A one-dimensional mixture of three Bose gases and one Fermi gas with contact repulsion

Spinless particles fill an infinite line, with ħ = 1, total density 1 and pair potentials λc δ(x − x′). We bound the ground-state energy per particle, E, at λ = 0.02, 0.1, 0.5 and 5.

Species | Density | Mass | c with A | c with B | c with C | c with D
A (boson) | 0.1 | 1 | 8 | 4 | 1 | 3
B (boson) | 0.3 | 1 | 4 | 4 | 2 | 0
C (boson) | 0.1 | 2 | 1 | 2 | 2 | 1
D (fermion) | 0.5 | 2 | 3 | 0 | 1 | –

Bounds on E and e(γ) are rounded outwards (lower ones down, upper ones up). Gaps come from the printed numbers.

A Lieb–Liniger gas of density n, inverse mass μ and coupling g has the energy density μn³e(γ)/2, with γ = g/(μn). Here e rises from γ at weak coupling to π²/3, and is enclosed from its integral equation, at the unrounded γ. The lowest state of any symmetry is bosonic, so this is a lower bound for any set of species that share μ and g. Split H into such pieces, where the μ's of those that hold a species add to at most its 1/mass, and the g's of those that hold a pair to at most its λc. The pieces' energies add to a lower bound. Like fermions never meet, so their coupling counts as ∞.

λ | Piece | n | μ | g | γ | e(γ) ≥ | Energy
0.02 | ABC | 0.5 | 0.29 | 0.02 | 0.138 | 0.1174 | 0.00213
0.02 | AB | 0.4 | 0.66 | 0.058 | 0.220 | 0.1791 | 0.00378
0.02 | AD | 0.6 | 0.0072 | 0.06 | 13.9 | 2.526 | 0.00196
0.02 | BC | 0.4 | 0.05 | 0.002 | 0.100 | 0.08722 | 0.00014
0.02 | CD | 0.6 | 0.0022 | 0.018 | 13.6 | 2.515 | 0.00060
0.02 | A | 0.1 | 0.0428 | 0.022 | 5.14 | 1.791 | 0.00004
0.02 | D | 0.5 | 0.4906 | ∞ | ∞ | 3.289 | 0.10085
So E ≥ 0.1095. Unused coupling: AB 0.002, BC 0.018, CD 0.002.
0.1 | ABC | 0.5 | 0.3 | 0.1 | 0.667 | 0.4640 | 0.00870
0.1 | AB | 0.4 | 0.665 | 0.29 | 1.09 | 0.6825 | 0.01452
0.1 | AD | 0.6 | 0.035 | 0.3 | 14.3 | 2.543 | 0.00961
0.1 | BC | 0.4 | 0.035 | 0.0091 | 0.650 | 0.4545 | 0.00051
0.1 | CD | 0.6 | 0.011 | 0.0909 | 13.8 | 2.521 | 0.00299
0.1 | D | 0.5 | 0.454 | ∞ | ∞ | 3.289 | 0.09333
So E ≥ 0.1296. Unused coupling: AA 0.11, AB 0.01, BB 0.0009, BC 0.0909, CD 0.0091.
0.5 | ABC | 0.5 | 0.31 | 0.5 | 3.23 | 1.409 | 0.0273
0.5 | AB | 0.4 | 0.53 | 1.3 | 6.13 | 1.936 | 0.0328
0.5 | AD | 0.6 | 0.158 | 1.5 | 15.8 | 2.602 | 0.0444
0.5 | BC | 0.4 | 0.158 | 0.2 | 3.16 | 1.394 | 0.0070
0.5 | CD | 0.6 | 0.032 | 0.28 | 14.6 | 2.555 | 0.0088
0.5 | A | 0.1 | 0.002 | 0.7 | 3500 | 3.286 | 3×10⁻⁶
0.5 | D | 0.5 | 0.31 | ∞ | ∞ | 3.289 | 0.0637
So E ≥ 0.184. Unused coupling: AB 0.2, BC 0.3, CC 0.02, CD 0.22.
5 | ACD | 0.7 | 0.35 | 5 | 20.4 | 2.733 | 0.1640
5 | AB | 0.4 | 0.5 | 12 | 60.0 | 3.081 | 0.0493
5 | AD | 0.6 | 0.15 | 10 | 111 | 3.174 | 0.0514
5 | BC | 0.4 | 0.15 | 3.6 | 60.0 | 3.081 | 0.0148
5 | B | 0.3 | 0.35 | 4.4 | 41.9 | 2.997 | 0.0142
So E ≥ 0.293. Unused coupling: AA 13, AB 8, BC 6.4, CC 1.4.

From above, a group of species shares one Lieb–Liniger wavefunction, with μ averaged over its particles and g over its pairs. Groups that overlap are independent, and add the mean field λc n n′ for each two of their species. Separate domains divide the line; n is then the density inside one, and its energy is weighted by its share.

λ | Group | Domain (share) | n | μ | g | γ | e(γ) ≤ | Energy
0.02 | AB | 1 (1) | 0.4 | 1 | 0.085 | 0.213 | 0.17385 | 0.005563
0.02 | C | 1 (1) | 0.1 | 0.5 | 0.04 | 0.800 | 0.53715 | 0.000134
0.02 | D | 1 (1) | 0.5 | 0.5 | ∞ | ∞ | 3.2899 | 0.102809
Mean field adds 0.005400, so E ≤ 0.1140.
0.1 | ABC | 1 (1) | 0.5 | 0.9 | 0.336 | 0.747 | 0.5085 | 0.02860
0.1 | D | 1 (1) | 0.5 | 0.5 | ∞ | ∞ | 3.290 | 0.10281
Mean field adds 0.02000, so E ≤ 0.1515.
0.5 | A | 1 (0.19) | 10/19 | 1 | 4 | 7.60 | 2.107 | 0.0292
0.5 | C | 1 (0.19) | 10/19 | 0.5 | 1 | 3.80 | 1.543 | 0.0107
0.5 | B | 2 (0.81) | 10/27 | 1 | 2 | 5.40 | 1.833 | 0.0377
0.5 | D | 2 (0.81) | 50/81 | 0.5 | ∞ | ∞ | 3.290 | 0.1567
Mean field adds 0.0263, so E ≤ 0.261.
5 | A | 1 (0.16) | 0.625 | 1 | 40 | 64.0 | 3.094 | 0.0604
5 | B | 2 (0.72) | 5/12 | 1 | 20 | 48.0 | 3.033 | 0.0790
5 | D | 2 (0.72) | 25/36 | 0.5 | ∞ | ∞ | 3.290 | 0.1983
5 | C | 3 (0.12) | 5/6 | 0.5 | 10 | 24.0 | 2.807 | 0.0487
So E ≤ 0.387.

Method | λ = 0.02 | λ = 0.1 | λ = 0.5 | λ = 5
E ≥, pieces of one species (0.03 s per λ) | 0.1062 | 0.1149 | 0.132 | 0.147
E ≥, pieces of up to two species (0.08 s) | 0.1089 | 0.1269 | 0.175 | 0.264
E ≥, pieces of up to three species (0.1 s) | 0.1095 | 0.1296 | 0.184 | 0.293
E ≥, pieces of up to four species (0.1 s) | 0.1095 | 0.1296 | 0.184 | 0.293
E ≤, all independent | 0.1141 | 0.1540 | 0.328 | 2.098
E ≤, one group | 1.1515 | 1.1515 | 1.152 | 1.152
E ≤, all apart | 0.2065 | 0.3461 | 0.626 | 1.016
E ≤, best grouping | 0.1140 | 0.1515 | 0.261 | 0.387
best gap/upper bound | 3.9% | 14% | 30% | 24%